Contact wells on a network of wires

(a) A network has the vertices A, B, wires of lengths AB = 1, and one infinite lead at A. A continuous ψ on it has the energy ∫ψ′² − Σgᵢψ(i)², with g = (1, −3/2) at the vertices. Enclose the lowest energy E₀.
(b) As in (a), with g = (2, −3/2).
(c) As in (a), with g = (3, −3/2).

Bounds are rounded outwards (lower ones down, upper ones up). Gaps and percentages come from the rounded numbers as printed.

(a) At fixed values v on the wells, the least ∫(ψ′² + κ²ψ²) is κv·Mv. A stretch of length L adds coth κL to M's diagonal at both ends and −1/sinh κL between them, and a half-line adds 1. So E₀ ≥ −κ² exactly when κM − diag g ≥ 0, and as no off-diagonal entry is positive it is enough that κ(Mv)ᵢ ≥ gᵢvᵢ for one positive v. Rational e^κ makes M rational.

κ = ln(5/2) gives (coth, 1/sinh) = (29/21, 20/21) for L = 1. With v = (1, 1),
  (10/7) ln(5/2) ≥ 1, as (Mv)₁ = 50/21 − 20/21 = 10/7
  (3/7) ln(5/2) ≥ −3/2, as (Mv)₂ = −20/21 + 29/21 = 3/7
so E₀ ≥ −ln²(5/2) > −0.840.

κ = ln(3/2) gives (coth, 1/sinh) = (13/5, 12/5) for L = 1. With v = (5, 2),
  (66/5) ln(3/2) ≥ 5, as (Mv)₁ = 18 − 24/5 = 66/5
  −(34/5) ln(3/2) ≥ −3, as (Mv)₂ = −12 + 26/5 = −34/5
so E₀ ≥ −ln²(3/2) > −0.165.

κ = ln(7/5) gives (coth, 1/sinh) = (37/12, 35/12) for L = 1. Then v = (5, 2) has Mv = (175/12, −101/12), and κv·Mv = (875/12 − 101/6) ln(7/5) < 25 − 6 = Σgv². So E₀ ≤ −ln²(7/5) < −0.113.

So −0.165 ≤ E₀ ≤ −0.113, a gap of 45% of |E₀|. Numerically (uncertified) E₀ ≈ −0.1161. On the same scale the lower bounds −0.840 and −0.165 miss it by 624% and 42%, and the upper by 2.7%.

(b) κ = ln 4 gives (coth, 1/sinh) = (17/15, 8/15) for L = 1. With v = (1, 1),
  (8/5) ln 4 ≥ 2, as (Mv)₁ = 32/15 − 8/15 = 8/5
  (3/5) ln 4 ≥ −3/2, as (Mv)₂ = −8/15 + 17/15 = 3/5
so E₀ ≥ −ln²4 > −1.922.

κ = ln(8/3) gives (coth, 1/sinh) = (73/55, 48/55) for L = 1. With v = (13, 4),
  (1472/55) ln(8/3) ≥ 26, as (Mv)₁ = 1664/55 − 192/55 = 1472/55
  −(332/55) ln(8/3) ≥ −6, as (Mv)₂ = −624/55 + 292/55 = −332/55
so E₀ ≥ −ln²(8/3) > −0.963.

κ = ln(5/2) gives (coth, 1/sinh) = (29/21, 20/21) for L = 1. Then v = (3, 1) has Mv = (130/21, −31/21), and κv·Mv = (130/7 − 31/21) ln(5/2) < 18 − 3/2 = Σgv². So E₀ ≤ −ln²(5/2) < −0.839.

So −0.963 ≤ E₀ ≤ −0.839, a gap of 13% of |E₀|. Numerically (uncertified) E₀ ≈ −0.9390. On the same scale the lower bounds −1.922 and −0.963 miss it by 105% and 2.6%, and the upper by 11%.

(c) κ = ln 6 gives (coth, 1/sinh) = (37/35, 12/35) for L = 1. With v = (1, 1),
  (12/7) ln 6 ≥ 3, as (Mv)₁ = 72/35 − 12/35 = 12/7
  (5/7) ln 6 ≥ −3/2, as (Mv)₂ = −12/35 + 37/35 = 5/7
so E₀ ≥ −ln²6 > −3.211.

κ = ln(9/2) gives (coth, 1/sinh) = (85/77, 36/77) for L = 1. With v = (13, 3),
  (1998/77) ln(9/2) ≥ 39, as (Mv)₁ = 2106/77 − 108/77 = 1998/77
  −(213/77) ln(9/2) ≥ −9/2, as (Mv)₂ = −468/77 + 255/77 = −213/77
so E₀ ≥ −ln²(9/2) > −2.263.

κ = ln 4 gives (coth, 1/sinh) = (17/15, 8/15) for L = 1. Then v = (1, 0) has Mv = (32/15, −8/15), and κv·Mv = (32/15) ln 4 < 3 = Σgv². So E₀ ≤ −ln²4 < −1.921.

So −2.263 ≤ E₀ ≤ −1.921, a gap of 15% of |E₀|. Numerically (uncertified) E₀ ≈ −2.2500. On the same scale the lower bounds −3.211 and −2.263 miss it by 43% and 0.58%, and the upper by 15%.